The saturation field of the Hubbard model on a two-dimensional net with triangles, four-rings, hexagons and three sites per cell

Spin-½ electrons move on an infinite two-dimensional lattice with sites A, B and C in each cell. Each cell's bonds, with the far end's cell offset in brackets, are of five types:
  α: A–B, A–C
  β: B–C
  γ: A–A(0,1)
  δ: B–C(0,1)
  ζ: C–B(1,1)
Each site has four bonds.

  H = −Σ_bonds t T_ij + Σ_sites U d_i,

with T_ij = Σ_σ (c†_iσ c_jσ + h.c.), n_i = n_i↑ + n_i↓ and d_i = n_i↑ n_i↓. Here t = 1 and U = 6. There is n = 1 electron per site. A field adds −ω times the total Sᶻ. What is the least ω = ω_c at which the state with all spins up is a ground state?

Bounds are rounded outwards (lower ones down, upper ones up), and Lanczos's values of Δ up. Percentages come from the printed bounds.

A lower bound on ω_c. The polarized state cannot hop, and is an eigenstate of H with energy 0 per site. If one flipped spin changes H by Δ, a dilute gas of them wins for ω < −Δ. Apply 2 S⁻_A − S⁻_B − S⁻_C, summed over the cells R with phase exp(ik·R) at k = (0, π). Lanczos's recursion from this state has the diagonal elements 0, 6, 6, 6, ≈5.9970 and squared couplings 14, 43/3, 9554/903, ≈13.604. Numbers marked ≈ are rounded from exact fractions, which the later steps use. Two vectors give Δ = 3 − √(9 + 14) ≤ −1.7958, and further ones −2.1786, −2.2571 and −2.2810.
A larger basis has every configuration, up to translation, that H reaches in a few steps from a flip within one site. With 151 of them, the lowest Δ is about −2.233 at k = (0, 0), −1.707 at (0, π/2), −2.286 at (0, π), −1.990 at (2π/3, −2π/3), −1.663 at (π, 0), −2.102 at (π, π/2) and −2.160 at (π, π). At k = (0, π) the proved bounds are:
steps | configurations | ω_c is at least
1 | 15 | 1.8279
2 | 41 | 2.2071
3 | 87 | 2.2705
4 | 151 | 2.2858
6 | 353 | 2.2913
9 | 829 | 2.2916
The flip can also fall apart. A hole at k = (0, 0) changes H by at most −3.0000, and a distant down electron at k = (0, 0) by at most 2.0000, so ω_c ≥ 1, which is no better.

An upper bound. Spread the terms of one cell of H − ωSᶻ − μ Σ n_i over equivalent places in a cluster operator h, or in several (I, II, …). The whole is then a positive sum of symmetric copies of these, so if all spins up is lowest in each, it is an exact ground state. The table has the least ω for which this was proved, with each type of term's total shared equally and with the shares optimized. In equal sharing, each of several clusters counts once for every symmetric copy that it has per cell. The equivalent sites are B ~ C. Sites are named by position, so B10 is site B of cell (1,0).
row | sites | bonds | equal weights | optimized | excess over 2.2916 | seconds
(a) | A00 B00 C00; B00 C01 B12; A00 B00 A01 | 2α 1β; 1δ 1ζ; 1α 1γ | 8.714 | 3.986 | 74% | 0.2
(b) | A00 B00 A01 C01; A00 B00 C00 B11 | 2α 1γ 1δ; 2α 1β 1ζ | 6.949 | 3.811 | 66% | 0.2
(c) | A00 B00 C00 C01; A00 A01 C01 B12 | 2α 1β 1δ; 1α 1γ 1ζ | 4.900 | 3.811 | 66% | 0.3
(d) | A00 B00 C00 A01 C01; A00 B00 C00 C01 B11 | 3α 1β 1γ 1δ; 2α 1β 1δ 1ζ | 5.411 | 3.438 | 50% | 0.6
(e) | B00 A01 B01 C01 B12; A00 A01 B01 C01 A02 | 2α 1β 1δ 1ζ; 2α 1β 2γ | 5.268 | 3.271 | 43% | 0.4
(f) | A00 B00 C00 A01 C01 B12 | 3α 1β 1γ 1δ 1ζ | 4.206 | 3.287 | 43% | 0.5
(g) | A00 B00 A01 B01 C01 B12 | 3α 1β 1γ 1δ 1ζ | 4.543 | 3.193 | 39% | 0.6
(h) | A00 B00 C00 A01 B01 C01 B12 | 4α 2β 1γ 1δ 1ζ | 5.021 | 3.090 | 35% | 3
(i) | A00 B00 A01 B01 C01 A02 B12 | 3α 1β 2γ 1δ 1ζ | 4.793 | 3.043 | 33% | 4

Row (b), with sites numbered from 1 as listed, has bonds α 12 34, γ 13, δ 24 in I and α 12 13, β 23, ζ 34 in II. At ω = 3.82 and μ = 2.923, take
  h on I = −0.391(T_12 + T_34)/2 − T_13 − T_24 + 3.945(d_1 + d_3)/2 + 3.236(d_2 + d_4)/2 − 2.351(n_1 + n_3)/2 − 1.996(n_2 + n_4)/2 − 2.739(Sᶻ_1 + Sᶻ_3)/2 − 2.941(Sᶻ_2 + Sᶻ_4)/2.
  h on II = −0.728 T_12 − 0.881 T_13 − T_23 − T_34 + 2.055 d_1 + 1.979 d_2 + 6.296 d_3 + 0.489 d_4 − 0.572 n_1 − 0.658 n_2 − 2.876 n_3 − 0.316 n_4 − 1.081 Sᶻ_1 − 1.283 Sᶻ_2 − 2.357 Sᶻ_3 − 1.059 Sᶻ_4.
All spins up has −7.187 and −7.312. With Sᶻ lower by ½, 1, 3/2, … the lowest levels exceed that by about 0.21, 0.002, 0.34, 0.24, 1.77, 2.79, 4.45, 5.68 on I; 0.30, 0.005, 0.04, 0.31, 1.16, 2.07, 4.79, 5.78 on II. So ω_c ≤ 3.82. The table's 3.811 has a separate certificate, not shown, with less rounded coefficients.

Row (f) has bonds α 12 13 45, β 23, γ 14, δ 25, ζ 56. At ω = 3.29 and μ = 2.601, take
  h = −0.888 T_12 − 0.832 T_13 − 0.28 T_45 − T_23 − T_14 − T_25 − T_56 + 4.66 d_1 + 1.34 d_4 + 5.143 d_2 + 1.65 d_3 + 4.927 d_5 + 0.28 d_6 − 1.947 n_1 − 0.654 n_4 − 2.214 n_2 − 0.393 n_3 − 2.443 n_5 − 0.152 n_6 − 2.084 Sᶻ_1 − 1.206 Sᶻ_4 − 2.069 Sᶻ_2 − 1.306 Sᶻ_3 − 2.059 Sᶻ_5 − 1.146 Sᶻ_6.
All spins up has −12.738. The levels exceed that by about 0.29, 0.002, 0.07, 0.14, 0.54, 0.85, 1.98, 3.05, 4.78, 6.15, 8.72, 9.87. So ω_c ≤ 3.29. The table's 3.287 has a separate certificate.

Row (g) has bonds α 12 34 35, β 45, γ 13, δ 25, ζ 56. At ω = 3.2 and μ = 2.683, take
  h = −0.124 T_12 − 0.738 T_34 − 1.138 T_35 − T_45 − T_13 − T_25 − T_56 + 1.219 d_1 + 4.781 d_3 + 1.256 d_2 + 1.924 d_4 + 8.255 d_5 + 0.565 d_6 − 0.579 n_1 − 2.104 n_3 − 0.742 n_2 − 0.363 n_4 − 3.888 n_5 − 0.373 n_6 − 1.133 Sᶻ_1 − 2.067 Sᶻ_3 − 1.039 Sᶻ_2 − 1.035 Sᶻ_4 − 3.347 Sᶻ_5 − 0.979 Sᶻ_6.
All spins up has −12.849. The levels exceed that by about 0.27, 0.004, 0.06, 0.23, 0.80, 1.09, 1.73, 1.99, 3.72, 4.76, 8.43, 9.60. So ω_c ≤ 3.2. The table's 3.193 has a separate certificate.

Row (i) is best, and equal weights reach only 4.206. Result: 2.2916 ≤ ω_c ≤ 3.043. So no larger complex can lie more than 0.7514 per flip below the best of the trial states. The upper bound comes from row (i), by a separate certificate that is not shown.